Partition function of an Ising spin glass on a sawtooth ring of 6 triangles

Spins σ = ±1 on sites a to l have H = −ΣJσσ′ over 18 bonds.
J = 1: ab, ac, ak, cd, ef, eg, fg, gi, jk
J = −1: al, bc, ce, de, gh, hi, ij, ik, kl
Bound ln Z at kT = 2.

Bounds are rounded outwards (lower ones down, upper ones up), and the gaps between them come from the printed numbers.

As a trial state, keep only the tree ak, bc, ce, de, eg, fg, gi, hi, ij, ik, kl. Correlations multiply along it, with t = tanh(1/2) = 0.4621, so the other bonds' J⟨σσ⟩ are: ab via kigec, −t⁶; ac via kige, t⁵; al via k, t²; cd via e, t²; ef via g, t²; gh via i, t²; jk via i, t². Gibbs–Bogoliubov adds (5t² + t⁵ − t⁶)/T to 12 ln 2 + 11 ln cosh(1/2), so ln Z ≥ 10.178. Retuning the tree's correlations gives 10.511, with ik moving most, to −0.74.

If a random tree contains each bond with probability ρ, then H is the mean of tree models with couplings J/ρ, and convexity bounds ln Z from above. With the two trees
ac, al, bc, cd, ce, ef, eg, gi, hi, ij, jk
ab, ak, bc, ce, de, eg, fg, gh, ik, jk, kl
equally likely, ln Z ≤ 12 ln 2 + 7 ln cosh(1) + 4 ln cosh(1/2) ≤ 11.835. Over all 2,916 spanning trees, ρ is the effective resistance: 5/9 on ac, ak, ce, eg, gi, ik; 23/36 on ab, al, bc, cd, de, ef, fg, gh, hi, ij, jk, kl. That gives 11.659.

Any n sites can hold Σρ ≤ n − 1, and within that limit the best ρ evens out |J|/ρ. The densest part is the whole graph, with Σ|J| = 18 for eleven tree bonds. So ln Z ≤ 12 ln 2 + 11 ln cosh(9/11) ≤ 11.650, whatever the signs.

Splitting Z by the relative signs of some spins merges them into one, which feels the sum of their fields. Each line bounds one branch's ln Z with its own best ρ, after any constant ΣJσσ′/T among the merged spins.
a = b: field k − l; 1/2 + 11 ln 2 + 10 ln cosh(3/4) ≤ 10.7073
a = −b: field 2c + k − l; −1/2 + 11 ln 2 + ln cosh(1) + 9 ln cosh(5/6) ≤ 10.3772
a = b = l: field 0; 10 ln 2 + 8 ln cosh(3/4) ≤ 8.9977
a = b = −l: field 2k; 1 + 10 ln 2 + ln cosh(1) + 8 ln cosh(3/4) ≤ 10.4314
a = −b = l: field 2c; −1 + 10 ln 2 + ln cosh(1) + 8 ln cosh(3/4) ≤ 8.4314
a = −b = −l: field 2c + 2k; 10 ln 2 + 2 ln cosh(1) + 7 ln cosh(6/7) ≤ 10.1062
a = b = l = k: field −i + j; 9 ln 2 + 8 ln cosh(3/4) ≤ 8.3045
a = b = l = −k: field i − j; 9 ln 2 + 8 ln cosh(3/4) ≤ 8.3045
a = b = −l = k: field −i + j; 2 + 9 ln 2 + 8 ln cosh(3/4) ≤ 10.3045
a = b = −l = −k: field i − j; 9 ln 2 + 8 ln cosh(3/4) ≤ 8.3045
a = −b = l = k: field 2c − i + j; −1 + 9 ln 2 + ln cosh(1) + 7 ln cosh(6/7) ≤ 7.9793
a = −b = l = −k: field 2c + i − j; −1 + 9 ln 2 + ln cosh(1) + 7 ln cosh(6/7) ≤ 7.9793
a = −b = −l = k: field 2c − i + j; 1 + 9 ln 2 + ln cosh(1) + 7 ln cosh(6/7) ≤ 9.9793
a = −b = −l = −k: field 2c + i − j; −1 + 9 ln 2 + ln cosh(1) + 7 ln cosh(6/7) ≤ 7.9793
The table sums Z over these branches and those of further splits, giving each its own retuned tree for the lower bound. The spins are picked greedily for the upper bound, in an untimed search. Gaps are relative to ln Z − 12 ln 2, which by enumeration is 2.552.
spins merged | ln Z ≥ | ln Z ≤ | gap | time
ab | 10.575 | 11.249 | 26% | 0.09 s
abl | 10.635 | 11.172 | 21% | 0.2 s
ablk | 10.640 | 11.189 | 22% | 0.3 s
ablkj | 10.697 | 11.113 | 16% | 0.5 s
ablkji | 10.706 | 11.131 | 17% | 1 s
ablkjie | 10.780 | 11.044 | 10% | 2 s
ablkjieg | 10.829 | 10.938 | 4.3% | 2 s

Of six rings of 3 bonds, abc is frustrated. Enumeration gives the levels −16 (×4), −12 (×40), −8 (×300), −4 (×880), … and ln Z = 10.870. Bethe's choice ρ = 1 gives 10.480, which the bounds already show to be too low. At other temperatures, without branching, ln Z is bounded as follows.
T | tree ≥ | exact | reweighted ≤
8 | 8.41 | 8.47 | 8.55
4 | 8.75 | 8.93 | 9.22
1 | 17.49 | 17.58 | 19.11
1/2 | 33.38 | 33.39 | 36.71